Electron capture from hydrogen (n = 2) into O⁷⁺ (n = 12)

An electron in ℝ³ has H = −½Δ − 8/r_A − 1/r_B in atomic units, with A and B fixed R apart. In ξ = (r_A+r_B)/R and η = (r_B−r_A)/R, the level 13qσ of OH⁸⁺ has axial angular momentum m = 0, no node in ξ and 12 nodes in η, and 14rσ has one more in η (the names are those of the united atom). How close do their energies E come for 50 ≤ R ≤ 90?

Bounds are rounded outwards (lower ones down, upper ones up). Percentages and the tables' bounds on the gap come from the printed numbers.

A's n = 12 parabolic state with n₁ = 0, n₂ = 11 has E ≈ −2/9 − 1/R − 99/(4R²) − 5247/(8R³), and B's n = 2 state with n₂ = 1 has E ≈ −1/8 − 8/R − 24/R² − 48/R³. To order 1/R these uncertified curves meet at 7/(7/72) = 72.0, and with all their terms at 70.6. Their combinations have 11 + 1 = 12 or 13 nodes in η.

With E = −2p²/R², 2r_Ar_B(H−E) is the sum of X = −∂(ξ²−1)∂ + p²(ξ²−1) − 9Rξ on ξ > 1 and Y = −∂(1−η²)∂ + p²(1−η²) − 7Rη on |η| < 1. Both levels use X's lowest eigenvalue α, with Y's 13th or 14th β. Those never coincide, so 13qσ and 14rσ can't cross. As α + β grows with p and vanishes at a level, the level is above a trial energy exactly when α + β > 0 there. On Laguerre and Legendre series, X and Y are diagonal plus a sum of squares. Dropping the squares beyond a cut gives exact floors under α and β, and zeroing the coefficients beyond it gives ceilings.
At R = 69.789 and p = 24.4262, 13qσ has α ≤ −592.984 and β ≤ 592.981, so α + β ≤ −0.003, and 14rσ has α ≥ −592.985 and β ≥ 592.991, so α + β ≥ 0.006. In Y, 596.6(1−η²) − 488.5η crests at η = −0.41 with the value 696.6, 103.6 above 13qσ's β ≈ 593.0, so the electron has to tunnel from B to A.

At 69.789, cuts at N Laguerre and L Legendre terms give:
N | L | 13qσ | 14rσ | apart by at least | time
3 | 33 | [−0.2515, −0.2449] | [−0.2453, −0.2414] | overlap | 20 ms
3 | 36 | [−0.2461, −0.2449] | [−0.2453, −0.2446] | overlap | 20 ms
3 | 39 | [−0.24522, −0.24500] | [−0.24510, −0.24498] | overlap | 20 ms
4 | 42 | [−0.2450065, −0.2450052] | [−0.2449965, −0.2449952] | 0.0000087 | 30 ms
5 | 42 | [−0.24500543, −0.24500524] | [−0.24499551, −0.24499530] | 0.00000973 | 20 ms
5 | 46 | [−0.24500529, −0.24500527] | [−0.24499536, −0.24499534] | 0.00000991 | 30 ms

From 50 to 90 the two trade places. The last column has each one's probability (uncertified) of being on B's side of the crest in Y's potential.
R | 13qσ | 14rσ | gap ≤ | on B
50 | [−0.297, −0.296] | [−0.267, −0.266] | 0.031 | 0.97, 0.09
69.77 | [−0.245036, −0.245035] | [−0.245010, −0.245009] | 2.7×10⁻⁵ | 0.96, 0.04
69.782 | [−0.245016, −0.245015] | [−0.245002, −0.245001] | 1.5×10⁻⁵ | 0.84, 0.16
69.789 | [−0.245005276, −0.245005275] | [−0.244995343, −0.244995342] | 9.94×10⁻⁶ | 0.52, 0.48
69.795 | [−0.245000, −0.244999] | [−0.244988, −0.244987] | 1.3×10⁻⁵ | 0.20, 0.80
69.81 | [−0.244990, −0.244989] | [−0.244962, −0.244961] | 2.9×10⁻⁵ | 0.03, 0.97
90 | [−0.238, −0.237] | [−0.218, −0.217] | 0.021 | <0.01, >0.99

A table says nothing between its rows, but the product RE falls as R grows, by the virial theorem. So on a stretch [x, y] the gap is at least (y × 14rσ's floor at y − x × 13qσ's ceiling at x)/y. For instance,
on [83.1, 90], (83.1×0.239 − 90×0.218)/90 ≥ 0.00267;
on [78.6, 83.1], (78.6×0.241 − 83.1×0.225)/83.1 ≥ 0.00294;
on [75.6, 78.6], (75.6×0.242 − 78.6×0.231)/78.6 ≥ 0.00176;
on [69.7892, 69.7908], (69.7892×0.245005 − 69.7908×0.2449932)/69.7908 ≥ 6.18×10⁻⁶;
on [69.7876, 69.7892], (69.7876×0.245007 − 69.7892×0.2449952)/69.7892 ≥ 6.18×10⁻⁶;
on [69.7858, 69.7876], (69.7858×0.2450094 − 69.7876×0.2449969)/69.7876 ≥ 6.18×10⁻⁶;
on [54, 59.8], (54×0.282 − 59.8×0.253)/59.8 ≥ 0.00164;
on [50, 54], (50×0.296 − 54×0.26)/54 ≥ 0.0140.
46 stretches prove a gap of at least 5.00×10⁻⁶, 67 stretches (1.9 s) prove 9.00×10⁻⁶, and 127 stretches (3.8 s) prove 9.80×10⁻⁶. So the least gap is in [9.80×10⁻⁶, 9.94×10⁻⁶], which fixes it to 1.4%; its top end is 0.0080% of hydrogen's n = 2 binding energy.

The slopes of the two series differ by 7/R² − 1.5/R³ − 1824/R⁴ = 0.00136 at R = 69.8. With that, Landau–Zener theory (no bound) gives even odds of capture in one passage at the radial speed π(9.94×10⁻⁶)²/(2 ln 2 × 0.00136) = 1.6×10⁻⁷.